How a potential on O7 polarizes the rest of biuret

Biuret, C₂H₅N₃O₂, has the SMILES NC(=O)NC(N)=O, whose order numbers its heavy atoms. It is held planar, with these (y, z) in Å: N1 (−0.80, 2.09), C2 (0.04, 1.01), O3 (1.26, 1.13), N4 (−0.62, −0.22), C5 (−0.07, −1.52), N6 (1.28, −1.58), O7 (−0.83, −2.48), H on N1 (−1.80, 2.04), H on N1 (−0.36, 3.00), H on N6 (1.71, −2.49), H on N6 (1.83, −0.72). The other hydrogens lie on the outer bisectors, with N–H = 1.01 Å. Ĥ is the Coulomb Hamiltonian of 10 π electrons (44 more are frozen) in 7 orbitals: π₁² π₂² π₃² π₄² π₅² of Hartree–Fock (RHF) in cc-pVDZ, and the 2 virtual π combinations closest to the STO-3G space. Its rounded integrals define a finite-basis problem, not the continuum one. Energies are in Eh, with totals counted from E(RHF) = −391.821 Eh. The Fock levels are π₁ −0.641, π₂ −0.571 (24% on C5), π₃ −0.439 (54% on N1), π₄ −0.432 (57% on N4), π₅ −0.405 (49% on N6), π₆ 0.252 (40% on C2) and π₇ 0.343 (38% on C5). Percentages are uncertified weights of orbitals on atoms and, below, of vectors in excitations i → a of the RHF determinant (only the largest are listed).

ψ is the lowest of 196 ¹A′ states (in Cs), with energy E₀. Let O_b be the number of π electrons on atom b, in Löwdin-orthogonalized projections of the valence STO-3G functions. Adding −εO_a to Ĥ, where a is O7, changes ⟨O_b⟩ by εR_b to first order. Bound R_b, first when b is N4. Bounds are rounded outwards. Widths are taken from the printed bounds; other table entries, intermediate steps and diagnostics use unrounded values.

As an exception, the self-response's ratio to the uncoupled one comes from the printed numbers. Its range is rounded outwards.

R_b = 2⟨f|K⁻¹|g⟩, where K = Ĥ − E₀, and f and g are the parts of O_aψ and O_bψ orthogonal to ψ. An untimed diagonalization, then verified, supplies ψ and the gap in K ⪰ Δ for each symmetry in which f has a part:
symmetry | states | lowest state | Δ | f consists of | ‖f‖ | ‖g‖ | ⟨f, g⟩
¹A′ | 195 | 80% π₄ → π₆ | 0.398 | 31% π₅ → π₇ and 26% π₅ → π₆ | 0.5446 | 0.4538 | −0.0162

For any x and y, with residuals r = f − Kx and s = g − Ky, J = ⟨f, y⟩ + ⟨x, s⟩ is off by ⟨r|K⁻¹|s⟩. As ‖2K⁻¹ − 1/Δ‖ ≤ 1/Δ, R_b lies in 2J + (⟨r, s⟩ ± ‖r‖‖s‖)/Δ (Barnsley–Robinson). With x = y = 0 this is (−0.01622 ± 0.5446×0.4538)/0.398 ≈ [−0.67, 0.59]. Taking x = f/ω, with f's mean excitation energy ω = 0.492, and y likewise, gives −0.0972 + (0.002812 ± 0.1439×0.09048)/0.398 ≈ [−0.123, −0.057]. Later rows make J stationary in larger spaces: the span of O_cψ over all atoms c, or excitations of the determinant. Widths are relative to the uncertified R_b = −0.0890.
x and y | dimension | ms | 2J | centre shift | ± | R_b | relative width | R_a
x = y = 0 | 0 | 0.5 | 0 | −0.041 | 0.621 | [−0.67, 0.59] | 1420% | [0.00, 1.50]
x ∝ f, y ∝ g | 1 | 0.5 | −0.0972 | 0.0071 | 0.0327 | [−0.123, −0.057] | 74% | [1.20, 1.32]
span of all O_cψ | 6 | 0.9 | −0.0885 | −0.0012 | 0.021 | [−0.111, −0.068] | 48% | [1.239, 1.299]
singles | 10 | 0.9 | −0.067 | −0.034 | 0.247 | [−0.35, 0.15] | 562% | [1.00, 1.70]
up to doubles | 65 | 0.9 | −0.082 | −0.012 | 0.101 | [−0.20, 0.01] | 236% | [1.20, 1.45]
up to triples | 145 | 1 | −0.0883 | −0.0018 | 0.01 | [−0.101, −0.080] | 24% | [1.255, 1.290]

2J is no bound off the diagonal: it is too high in the row 'singles' and too low in 'x ∝ f, y ∝ g'. The 6 vectors made from the correlated ψ give an interval 4.9 times narrower than the 65 excitations of the determinant.

For all atoms, beside the uncertified sum over uncoupled RHF orbitals:
b | bonds from O7 | ⟨f, g⟩ | uncoupled | x ∝ f, y ∝ g | span of all O_cψ | up to triples | first of all the trial spaces to fix the sign
O7 | 0 | 0.2966 | 0.908 | [1.20, 1.32] | [1.239, 1.299] | [1.255, 1.290] | x ∝ f, y ∝ g
C5 | 1 | −0.2254 | −0.631 | [−0.839, −0.755] | [−0.829, −0.769] | [−0.814, −0.785] | x ∝ f, y ∝ g
N4 | 2 | −0.0162 | −0.065 | [−0.123, −0.057] | [−0.111, −0.068] | [−0.101, −0.080] | x ∝ f, y ∝ g
N6 | 2 | −0.0457 | −0.181 | [−0.334, −0.261] | [−0.321, −0.280] | [−0.317, −0.291] | x ∝ f, y ∝ g
C2 | 3 | −0.0011 | −0.012 | [−0.045, 0.034] | [−0.033, 0.026] | [−0.023, 0.005] | never
N1 | 4 | −0.0041 | −0.006 | [−0.067, −0.004] | [−0.054, −0.021] | [−0.049, −0.025] | x ∝ f, y ∝ g
O3 | 4 | −0.0040 | −0.013 | [−0.09, 0.02] | [−0.068, −0.009] | [−0.051, −0.015] | span of all O_cψ

Alternation of the sign with the number of bonds provably fails at N4, N6, N1 and O3. By the best bounds on R_a, the self-response is 1.38 to 1.43 times the uncoupled one.